Boundary terms in a cluster bound for the infinite-U Hubbard model on the square lattice of plaquettes at n = 1/4

Spin-½ electrons move on an infinite two-dimensional lattice with sites A, B, C and D in each cell, and the operators c are projected so that no site is doubly occupied. Each cell's bonds, with the far end's cell offset in brackets, are of two types:
  α (in plaquettes): A–B, A–C, B–D, C–D, with t = 1
  β (between plaquettes): B–A(1,0), D–C(1,0), C–A(0,1), D–B(0,1), with t = 0.3
Each site has four bonds.

  H = −Σ_bonds t T_ij,

with T_ij = Σ_σ (c†_iσ c_jσ + h.c.) and n_i = n_i↑ + n_i↓. There are n = 1/4 electrons per site, or 1 per cell, and e is the ground-state energy per site.

Take the cluster A00 B00 C00 D00 A01, with sites numbered 1 to 5 in that order. Sites are named by position, so B10 is site B of cell (1,0). Which equalities between the means of equivalent operators raise its lower bound on e most, starting from equal weights?

Bounds are rounded outwards (lower ones down, upper ones up). Gaps and percentages come from the printed numbers.

Averaging a ground state over the lattice's symmetries keeps its energy and gives equivalent terms equal means. All sites are equivalent. So if a cluster operator h has the same total coefficient, for each type of term, as one cell of H − μ Σ n_i, then 4e − μ = ⟨h⟩, which is at least the lowest level λ of h over all sectors of particle number and Sᶻ. Each bound has its own best μ, and a cluster's means refer to a mixture of the lowest states of h with the right density. The cluster has the bonds α 12 13 24 34, β 35. Equal weights give
  h = −(T_12 + T_13 + T_24 + T_34) − 1.2 T_35 − μ[0.8(n_1 + n_2 + n_3 + n_4 + n_5)],
and e ≥ −0.6218 at μ ≈ −1.43. The largest sector has 30 states. Some of the means that should agree are (uncertified)
  T_12 0.445, T_13 0.531, T_24 0.445, T_34 0.531;
  n_1 0.246, n_2 0.239, n_3 0.374, n_4 0.246, n_5 0.146.

Upper bounds come from trial states. Uncorrelated sites, filled at random, have energy 0. A Fermi sea with one fixed spin direction on each site (a net spin of 0.12 per site) gives e ≤ −0.5113. Separate strips holding 3/4 of the bonds, in matrix-product states of bond dimension 50, give e ≤ −0.5122. A gap is the distance from a lower bound to −0.5122, relative to the energy 0.5122 gained over the uncorrelated sites.

If operators F and G are equivalent in the lattice, a multiple of F − G may be added to h, and the best one forces ⟨F⟩ = ⟨G⟩. For the five types of operator whose means disagree most, among simple ones on up to three orbitals, imposing just the most violated relation gives
  n_3 − n_5, with mean 0.228: e ≥ −0.6014;
  T_13 − T_12, with mean 0.086: e ≥ −0.6198;
  n_3 T_24 − n_4 T_12, with mean 0.038: e ≥ −0.6197;
  T_23 − T_14, with mean 0.038: e ≥ −0.6214;
  n_3 T_14 − n_2 T_14, with mean 0.029: e ≥ −0.6199.
Each step below makes such trials and keeps the best, reoptimizing all coefficients. An arrow is a translation, and ~ another symmetry.
step | F | G | their sites | ⟨F⟩, ⟨G⟩ before | both after | lower bound | its rise as a share of the starting gap
1 | n_3 | n_5 | C00 ~ A01 | 0.374, 0.146 | 0.275 | −0.6014 | 19%
2 | n_3 T_24 | n_1 T_24 | C00 B00 D00 ~ A00 B00 D00 | 0.051, 0.028 | 0.042 | −0.6000 | 1.3%
3 | n_3 T_12 | n_4 T_12 | C00 A00 B00 ~ D00 A00 B00 | 0.050, 0.034 | 0.043 | −0.5993 | 0.6%
4 | n_3 | n_2 | C00 ~ B00 | 0.263, 0.239 | 0.254 | −0.5991 | 0.2%
5 | n_2 | n_4 | B00 ~ D00 | 0.254, 0.244 | 0.252 | −0.5990 | 0.1%
6 | T_24 | T_13 | B00 D00 ~ A00 C00 | 0.467, 0.451 | 0.461 | −0.5988 | 0.2%
7 | T_14 | T_23 | A00 D00 ~ B00 C00 | 0.441, 0.425 | 0.434 | −0.5980 | 0.7%
8 | T_12 | T_34 | A00 B00 ~ C00 D00 | 0.471, 0.447 | 0.461 | −0.5967 | 1.2%

Steps 2, 3 and 7 bring in operators that h did not contain. Rounded to three decimals, the final certificate, at μ = −1.49, adds to h
  0.682(n_3 − n_5) − 0.145(n_3 T_24 − n_1 T_24) − 1.047(n_3 T_12 − n_4 T_12) + 1.936(n_3 − n_2) + 1.258(n_2 − n_4) + 0.951(T_24 − T_13) + 0.602(T_14 − T_23) + 0.325(T_12 − T_34).
With 0, 1, 2, … electrons the lowest levels are about 0.00, −0.897, −0.897, −0.43, 0.39, 5.96. The proved minimum gives e ≥ [−0.8973 − 1.49]/4 ≥ −0.5969. A separate certificate, not shown, has less rounded coefficients, and its own minimum over all particle numbers gives −0.5967.

Optimizing the weights of H's terms imposes 7 relations and gives −0.5987. Whole families, with S_i the spin at i and S_ij = ½ c†_i σ c_j + h.c. (σ being the Pauli matrices), add to that:
family | more relations | lower bound | share of that gap closed
+ T_ij | 1 | −0.5978 | 1.0%
+ n_i n_j | 4 | −0.5983 | 0.5%
+ S_i·S_j | 4 | −0.5983 | 0.5%
+ n_k T_ij | 10 | −0.5983 | 0.5%
+ S_k·S_ij | 10 | −0.5983 | 0.5%
+ the families on up to two orbitals together | 9 | −0.5962 | 2.9%
+ the families on up to three orbitals together | 42 | −0.5960 | 3.1%
The single families' largest mismatches at the optimized weights are T_14 0.448 against T_23 0.418; n_2 n_3 0.034 against n_1 n_4 0.026; S_1·S_4 −0.019 against S_2·S_3 −0.025; n_2 T_13 0.047 against n_1 T_34 0.040; S_1·S_34 −0.030 against S_2·S_13 −0.035.
The families n_k n_i n_j and n_k S_i·S_j, with 13 relations in all, gain next to nothing alone and have no row. The last row took 0.1 s from a warm start, and the eight chosen relations reach 97% of its gain over their starting point.

The gap 0.0838 of the best bound splits among the terms of H by the difference of their uncertified means:
term | coefficient per site | mean in the bound | in the best trial state | part of the gap
T_ij on α bonds | −1 | 0.4612 | 0.4881 | −0.027
T_ij on β bonds | −0.3 | 0.4491 | 0.0807 | 0.111

Result: −0.5960 ≤ e ≤ −0.5122, a gap of 16%. The lower bound comes from adding the families on up to three orbitals together, by a separate certificate that is not shown.